Quantum Max Cut on a graph with 10 vertices and 18 edges

On 10 qubits, hᵢⱼ = (1 − SWAPᵢⱼ)/2 projects on a singlet. Bound the top eigenvalue λ of Σ hᵢⱼ over the 18 edges 1–2, 1–3, 1–10, 2–3, 2–7, 3–4, 3–5, 4–5, 4–8, 5–6, 6–7, 6–9, 6–10, 7–8, 7–9, 8–9, 8–10, 9–10.

Bounds are rounded outwards (lower ones down, upper ones up). Percentages come from the printed bounds, and the share of λ that the matching achieves is rounded down.

Any state's score bounds λ from below. A maximum cut, {1,4,5,7,9,10} | {2,3,6,8}, misses 1–10, 2–3, 4–5, 7–9, 9–10, and scores 13/2 as a product state. Singlets on the matching 1–10, 2–7, 3–5, 4–8, 6–9 leave 1/4 on the other edges, and score 5 + 13/4 = 8.25.

From above, a star of d edges has Σh ≤ (d+1)/2, so the positive parts of 2⟨h⟩ − 1 form a fractional matching. Its dual, yᵢ + yⱼ ≥ 1 with y = 1/2 on every vertex, gives λ ≤ (18 + 5)/2 = 11.5.

Squares of Hermitian operators are nonnegative, and expand by h² = h and {hᵢⱼ, hᵢₖ} = (hᵢⱼ + hᵢₖ − hⱼₖ)/2. Images are under the 8 symmetries generated by (4 5)(6 8), (1 2)(7 10) and (1 4)(2 5)(6 7)(8 10).
  (10 − 6h₁,₁₀ − 3(h₆,₁₀ + h₈,₁₀) − 5h₉,₁₀)² = 100 − 51h₁,₁₀ − 30(h₆,₁₀ + h₈,₁₀) − 45h₉,₁₀ − 9(h₁,₆ + h₁,₈) − 15h₁,₉ − 4.5h₆,₈ − 7.5(h₆,₉ + h₈,₉), weight 1, 4 images
  (3 − 2(h₁,₂ + h₁,₃ + h₂,₃))² = 9 − 6(h₁,₂ + h₁,₃ + h₂,₃), weight 10, 2 images
The weighted sum is ≥ 0, with constant 4×100 + 2×10×9 = 580. Dropping non-edges, each coefficient of −h should reach 60:
  1–2, 4–5: 10×6 = 60
  1–3, 2–3, 3–4, 3–5: 10×6 = 60
  1–10, 2–7, 4–8, 5–6: 51, short by 9 each
  6–7, 6–10, 7–8, 8–10: 2×30 = 60
  6–9, 7–9, 8–9, 9–10: 2×7.5 + 45 = 60
Since h ≤ 1, λ ≤ (580 + 36)/60 < 10.2667.

Diagonalization certifies 9.02758 ≤ λ ≤ 9.02759. Measured from the lower end, the stars are 27% off and these squares 14%. At level k of a hierarchy, a semidefinite program finds the best sum of squares of degree-k polynomials in Paulis or swaps:
  Pauli level 1 (12 moments): λ ≤ 11.6140, 29% off
  swap level 1 (119 moments): λ ≤ 9.5335, 5.6% off
  Pauli level 2 (119 moments, 0.2 s): λ ≤ 9.1830, 1.7% off
  swap level 1 plus products of two edges (444 moments, 0.9 s): λ ≤ 9.02759, <0.001% off

Uncertified ⟨h⟩ at swap level 1 (in brackets, the top eigenstate), for one edge of each symmetry class: 0.45 (0.26) on 1–2, 0.51 (0.50) on 1–3, 0.73 (0.87) on 1–10, 0.43 (0.26) on 6–7, 0.48 (0.50) on 6–9. The relaxation puts 12.038 on the 36 pairs within {1…8,10}, where a total spin ≥ 1/2 allows (9 − 1)(9 + 3)/8 = 12. That constraint alone gains almost nothing.

Total spin 5 scores 0. For each lower total spin S, the top eigenvalue, and its bound from swap level 1 with ⟨hS²⟩ = S(S+1)⟨h⟩ imposed:
  S = 4, irrep [9,1], dimension 10 − 1 = 9: x/2 ≈ 3.118, where x² − 8x + 11 = 0; bound 3.159
  S = 3, irrep [8,2], dimension 45 − 10 = 35: 5.688; bound 5.905
  S = 2, irrep [7,3], dimension 120 − 45 = 75: 7.722; bound 7.932
  S = 1, irrep [6,4], dimension 210 − 120 = 90: 8.571; bound 9.121
  S = 0, irrep [5,5], dimension 252 − 210 = 42: 9.028; bound 9.516
Only S = 0 and 1 have bounds reaching λ.

By the printed squares alone, the matching achieves 8.25/10.2667 ≥ 80.3% of λ.